Two spin-½ fermions on a ring with two barriers

Two spin-½ fermions (ħ = m = 1) move in the continuum on a ring of circumference 10, with −5 ≤ x ≤ 5, in the potential v(x) = 0.5χ[−1.5, −0.5] + 0.5χ[0.75, 1.25], where χ is 1 on its interval and 0 elsewhere. They have the Rydberg-dressed repulsion w(r) = 1/[1 + (r/2)⁶] along the chord r = (10/π)|sin(πΔx/10)|. E is the lowest singlet without flux. What does a flux Φ of half a quantum do?

Bounds, including those on w and one-particle levels, are rounded outwards (lower ones down, upper ones up). Tabulated gaps come from the printed numbers.

The lowest one-particle levels are:
Φ | orbital | free wavenumber | energy to first order in v | certified at least
0 | 1 | 0 | 0 + 0.075 | 0.043
0 | 2, 3 | ±(1/5)π | 0.197 + 0.075 ± 0.031 | 0.233, 0.313
0 | 4, 5 | ±(2/5)π | 0.790 + 0.075 ± 0.050 | 0.816, 0.908
½ | 1, 2 | ±(1/10)π | 0.049 + 0.075 ± 0.062 | 0.059, 0.157
Dropping w gives E ≥ 2 × 0.043 = 0.086, and w ≥ w(10/π) ≥ 0.057 raises that to 0.143.

A preliminary trial state gives E ≤ 0.38. Bazley's inequality w ≥ P[P(w + c)⁻¹P]⁻¹P − c holds for any projection P and shift c > 0. If P keeps the orbital products with energy under the cutoff 0.38 + c, all others stay at or above 0.38, and a finite matrix gives the bound. For the orbitals (1,1) alone, ⟨w⟩ ≈ 0.562 would become 1/3.279 − 0.05 ≈ 0.255 at c = 0.05. The cutoff 0.43 keeps (1,1), (1,2) and (1,3), where 1/(w + 0.05) ≈ [[3.279, −0.124, −1.388], [−0.124, 1.811, 0.167], [−1.388, 0.167, 3.121]]. From unrounded entries and orbital energies, H becomes [[0.413, 0.010, 0.167], [0.010, 0.782, −0.025], [0.167, −0.025, 0.703]], which gives 0.335. The final trial state's main configurations in the first eight orbitals have these uncertified weights.
orbitals | energy | in that matrix's lowest state | in the final trial state
(1,1) | 2 × 0.043 = 0.086 | 0.8253 | 0.6333
(2,2) | 2 × 0.233 = 0.466 | left out | 0.1819
(1,3) | 0.043 + 0.313 = 0.356 | 0.1727 | 0.1348
(3,3) | 2 × 0.313 = 0.626 | left out | 0.0463
(1,2) | 0.043 + 0.233 = 0.276 | 0.0020 | 0.0015
(4,4) | 2 × 0.816 = 1.632 | left out | 0.0007
(1,4) | 0.043 + 0.816 = 0.859 | left out | 0.0005
all others | – | under 0.0005 | 0.0010

Rayleigh–Ritz gives upper bounds, and gaps are relative to w's effect, 0.292.
c | cutoff | states | lower | upper | gap | time
0.05 | 0.43 | 3 | 0.33 | 0.57 | 82% | 20 ms
0.7 | 1.08 | 9 | 0.3755 | 0.3806 | 1.7% | 20 ms
3 | 3.38 | 27 | 0.37754 | 0.37807 | 0.18% | 20 ms
10 | 10.38 | 86 | 0.3776044 | 0.3776133 | 0.0030% | 30 ms
At the fixed cutoff 3.38, c = 0.15 gives 0.374942, c = 1.5 gives 0.377150, c = 3 gives 0.377543 and c = 3.3 gives only the omitted states' 3.38 − 3.3 = 0.08. Altogether 0.3776044 ≤ E ≤ 0.3776133. Even without w, the enclosures of the orbital energies would leave a gap of 3.4×10⁻⁶.

The same method encloses the other states.
state | bound without w | main orbitals and weight | lower | upper | minus E
lowest triplet at Φ = 0 | 0.276 | (1,2), 93% | 0.4478531 | 0.4478597 | [0.0702398, 0.0702553]
lowest singlet at Φ = ½ | 0.118 | (1,1), 45% | 0.4392480 | 0.4392556 | [0.0616347, 0.0616512]
lowest triplet at Φ = ½ | 0.216 | (1,2), 95% | 0.3864100 | 0.3864178 | [0.0087967, 0.0088134]
The flux raises the ground state by between 0.0087967 and 0.0088134. The ground state is a singlet at Φ = 0 and a triplet at Φ = ½.

Other repulsions give:
w | ground state at Φ = 0 | at Φ = ½ | shift
0.1/[1 + (r/2)⁶] | singlet [0.13917, 0.13918] | singlet [0.17913, 0.17914] | [0.03995, 0.03997]
0.25/[1 + (r/2)⁶] | singlet [0.20358, 0.20359] | singlet [0.25436, 0.25437] | [0.05077, 0.05079]
0.5/[1 + (r/2)⁶] | singlet [0.28052, 0.28054] | triplet [0.31159, 0.31160] | [0.03105, 0.03108]
1.5/[1 + (r/2)⁶] | singlet [0.44735, 0.44737] | triplet [0.45046, 0.45047] | [0.00309, 0.00312]